Consistent marginals for the spin-½ Heisenberg two-leg ladder with off-diagonal exchange

Each cell n ∈ ℤ has spins aₙ and bₙ of length ½ (ħ = 1), and

H = Σₙ [aₙ·aₙ₊₁ + bₙ·bₙ₊₁ + aₙ·bₙ + 0.25 (aᶻₙaˣₙ₊₁ + aˣₙaᶻₙ₊₁ + bᶻₙbˣₙ₊₁ + bˣₙbᶻₙ₊₁)].

Bound the ground-state energy per cell, e, by requiring a cluster's density matrix to look translation invariant.

Gaps and percentages come from the printed, rounded numbers, unless stated otherwise.

On the consecutive sites a₁, b₁, a₂, b₂, a₃ (written a₁…a₃), sharing each term equally among its copies gives

K = (1/2) (a₁·a₂ + a₂·a₃ + a₁·b₁ + a₂·b₂) + b₁·b₂ + (1/8) (aᶻ₁aˣ₂ + aˣ₁aᶻ₂ + aᶻ₂aˣ₃ + aˣ₂aᶻ₃) + (1/4) (bᶻ₁bˣ₂ + bˣ₁bᶻ₂),

whose translates add up to H. The lowest of the 32 levels of K is −1.39431. So e ≥ −1.3944 (bounds are verified and rounded outwards). Averaged over translations, the true state has the same reduced density matrix (marginal) on a₁b₁a₂ and a₂b₂a₃, and minimizing ⟨K⟩ under that condition raises the bound to −1.3674. To see what matters, each row below requires one more operator to have the same mean on all its copies in the cluster. Each was picked for its gain and simplicity, from up to 13 tried at that step.

operator | copies' means in the previous optimal density matrix | e ≥ | part of the full gain so far | lost if only this row is dropped (from unrounded values)
aₙ·bₙ | −0.322, −0.281 | −1.3904 | 15% | 17%
bʸₙaʸₙ₊₁ | 0.066, 0.045 | −1.3874 | 26% | 58%
bᶻₙaᶻₙ₊₁ | 0.071, 0.047 | −1.3828 | 43% | 57%
bˣₙaˣₙ₊₁ | 0.074, 0.039 | −1.3675 | 99.6% | 57%

The multipliers of these conditions add terms that cancel between translates. Rounded, they give the certificate

K′ = 0.5 a₁·a₂ + 0.5 a₂·a₃ + b₁·b₂ + 0.3 a₁·b₁ + 0.7 a₂·b₂ + 0.125 (aᶻ₁aˣ₂ + aˣ₁aᶻ₂) + 0.125 (aᶻ₂aˣ₃ + aˣ₂aᶻ₃) + 0.25 (bᶻ₁bˣ₂ + bˣ₁bᶻ₂) + 0.9 bʸ₁aʸ₂ − 0.9 bʸ₂aʸ₃ + 0.9 bᶻ₁aᶻ₂ − 0.9 bᶻ₂aᶻ₃ + 0.9 bˣ₁aˣ₂ − 0.9 bˣ₂aˣ₃.

The lowest of the 32 levels of K′ is −1.36784. So e ≥ −1.3679. The last row's −1.3675 uses the multipliers before rounding, and the full −1.3674 uses all the conditions, in separate certificates.

Matrix-product states of bond dimension χ give e ≤ −1.051 (χ = 2), −1.149 (χ = 4), −1.164 (χ = 8) and −1.166 (χ = 16 to 32). The best product state found has −0.875, so the correlation energy is about 0.291. The table's three lower bounds impose no condition, equal means for the terms of H, and equal marginals. The gap from the third to −1.166 is given relative to the correlation energy.

best cluster tried of each length | states | no condition | terms of H | marginals | gap | time
a₁…b₂ | 16 | −1.618 | −1.618 | −1.618 | 155% | 0.03 s
a₁…a₃ | 32 | −1.3944 | −1.390 | −1.3674 | 69% | 0.04 s
b₁…a₄ | 64 | −1.258 | −1.255 | −1.229 | 22% | 0.08 s
a₁…a₄ | 128 | −1.266 | −1.227 | −1.216 | 17% | 0.4 s
a₁…b₄ | 256 | −1.289 | −1.217 | −1.216 | 17% | 6 s

Hence −1.216 ≤ e ≤ −1.166. The lower bound comes from the marginals on a₁…a₄, by a separate certificate that is not printed. On a₁…b₄, operators outside H close 2% of the gap left at −1.217.

uncertified mean | optimum on 5 spins | on 8 | trial state
aₙ·aₙ₊₁ | −0.473 | −0.396 | −0.348
bₙ·bₙ₊₁ | −0.655 | −0.396 | −0.348
aₙ·bₙ | −0.229 | −0.402 | −0.448
aᶻₙaˣₙ₊₁ + aˣₙaᶻₙ₊₁ | −0.030 | −0.042 | −0.043
bᶻₙbˣₙ₊₁ + bˣₙbᶻₙ₊₁ | −0.010 | −0.042 | −0.043
bʸₙaʸₙ₊₁ | 0.059 | 0.070 | 0.065
bᶻₙaᶻₙ₊₁ | 0.062 | 0.077 | 0.075
bˣₙaˣₙ₊₁ | 0.062 | 0.077 | 0.075

The optimum has entropy 1.00 bits on a₁…a₃ but 1.99 on a₁b₁a₂, a drop that no translation-invariant state can have. On a₁…b₄ the drop is 1.5 bits.

With coefficient g on O = aᶻₙaˣₙ₊₁ + aˣₙaᶻₙ₊₁ + bᶻₙbˣₙ₊₁ + bˣₙbᶻₙ₊₁, equal marginals within a₁…a₄ and freshly optimized trial states with χ ≤ 16 give:

g | e ≥ | e ≤ | product state | gap | ⟨O⟩ at the optimum | in the trial state
0.125 | −1.208 | −1.158 | −0.812 | 14% | −0.042 | −0.040
0.25 | −1.216 | −1.166 | −0.875 | 17% | −0.085 | −0.085
0.375 | −1.229 | −1.180 | −0.937 | 20% | −0.128 | −0.145
0.5 | −1.248 | −1.204 | −1.000 | 22% | −0.171 | −0.228
0.75 | −1.302 | −1.273 | −1.125 | 20% | −0.256 | −0.312